Gap at charge neutrality of a Dirac cone in a square superlattice with plane group p4

In the infinite plane, H = σ·p + U + mσz with p = −i∇ and

U = 0.3 C₂
m = 0.3 − 0.3 C₁ + 0.2 C₃
C₁ = cos x + cos y
C₂ = cos x cos y
C₃ = cos(2x + y) + cos(x − 2y)

The coordinates are the phases of the reciprocal basis vectors b₁ and b₂, the second anticlockwise of the first, and energies are in units of ħ|b₁| times the cone's velocity. Reciprocal vectors G = (h, j) have integer entries, and |G|² = h² + j². Number the bands in order as …, −1, 1, …, continuing from the bare cones. Bound Δ = min E₁(k) − max E₋₁(k).

Bounds, including those on ‖W‖ and |k| below, are rounded outwards (lower ones down, upper ones up). Percentages and bounds on Δ come from the printed numbers.

Subdivision bounds the two entries of W = U + mσz: −0.35 ≤ 0.3 − 0.3 C₁ + 0.3 C₂ + 0.2 C₃ ≤ 0.96 and −0.95 ≤ −0.3 + 0.3 C₁ + 0.3 C₂ − 0.2 C₃ ≤ 0.36. So ‖W‖ ≤ 0.96.

H has no lowest level, so a truncated matrix A gives no bound by itself. In the window |E| < 0.67, and for |k| ≤ 0.708, an omitted wave keeps a margin d = |G| − 0.708 − 0.96 − 0.67. If every d is positive, the omitted block of H − E has an inverse between ±1/d, even while W is being switched on. So by the Schur complement, with N states kept, bands −1 and 1 lie between levels N/2 and N/2 + 1 of A − R and the same levels of A + R, where R = Σ W|p⟩⟨p|W/d over the omitted states. A bound counts only if it falls inside the window. Where a coarse search puts the edges:

states | least d | E₋₁ at Γ, in A | certified | E₁ at Γ, in A | certified
18 | (√4 − 0.708) − 1.63 ≈ −0.34 | −0.2601 | no bound | 0.2404 | no bound
42 | (√8 − 0.708) − 1.63 ≈ 0.49 | −0.2571 | [−0.264, −0.249] | 0.2348 | [0.228, 0.241]
90 | (√16 − 0.708) − 1.63 ≈ 1.66 | −0.25783 | [−0.25789, −0.25777] | 0.23561 | [0.23555, 0.23567]

In A, E₋₁ is too low with 18 states and too high with 42 states, and E₁ is too low with 42 states and too high with 18 states. The lattice's symmetries, with the spin turned to match, leave 1/4 of the zone, a triangle with corners Γ = (0, 0), M = (1/2, 1/2) and M′ = (1/2, −1/2).

k | bare cones | E₋₁ | E₁
Γ | 0, 0 | [−0.258, −0.257] | [0.235, 0.236]
(1/2, 0) | −0.50, 0.50 | [−0.441, −0.440] | [0.417, 0.418]
M | −0.71, 0.71 | [−0.583, −0.582] | [0.581, 0.582]

A is affine in k. On a triangle, the top Ritz value of A + R in the centre's states up to band −1 is convex, and so greatest at a corner. Six triangles give E₋₁ ≤ −0.212:

corners | top Ritz value there
Γ, (1/4, 0), (1/4, −1/4) | −0.212, −0.322, −0.374
Γ, (1/4, 1/4), (1/4, 0) | −0.212, −0.374, −0.322
(1/4, −1/4), (1/2, 0), M′ | −0.393, −0.382, −0.552
(1/4, 0), (1/4, 1/4), (1/2, 0) | −0.329, −0.370, −0.423
(1/4, 0), (1/2, 0), (1/4, −1/4) | −0.329, −0.424, −0.370
(1/4, 1/4), M, (1/2, 0) | −0.393, −0.552, −0.382

For E₁, add to A − R a large multiple of the projector on the centre's states up to band −1. By its rank, the least eigenvalue is still at most the level that bounds E₁. That is concave, and so least at a corner. Six triangles give E₁ ≥ 0.190:

corners | least eigenvalue there
Γ, (1/4, 0), (1/4, −1/4) | 0.190, 0.299, 0.351
Γ, (1/4, 1/4), (1/4, 0) | 0.190, 0.351, 0.299
(1/4, −1/4), (1/2, 0), M′ | 0.369, 0.359, 0.551
(1/4, 0), (1/4, 1/4), (1/2, 0) | 0.306, 0.346, 0.400
(1/4, 0), (1/2, 0), (1/4, −1/4) | 0.306, 0.400, 0.346
(1/4, 1/4), M, (1/2, 0) | 0.370, 0.551, 0.358

Conversely, E₋₁ ≥ −0.25789 at Γ and E₁ ≤ 0.23567 there too, so Δ ≤ 0.49356. The slack is the distance to that, as a share of its size. Now bisect the worst cell repeatedly, each half keeping its parent's bound if that is better.

triangles | max E₋₁ ≤ | min E₁ ≥ | Δ ≥ | slack | time
6 + 6 | −0.212 | 0.190 | 0.402 | 19% | 0.1 s
24 + 24 | −0.25766 | 0.23544 | 0.49310 | 0.093% | 0.5 s

So 0.49310 ≤ Δ ≤ 0.49356. Discarding the cells whose bounds rule them out puts the maximum within 0.016 of Γ and the minimum within 0.016 of Γ, up to symmetry.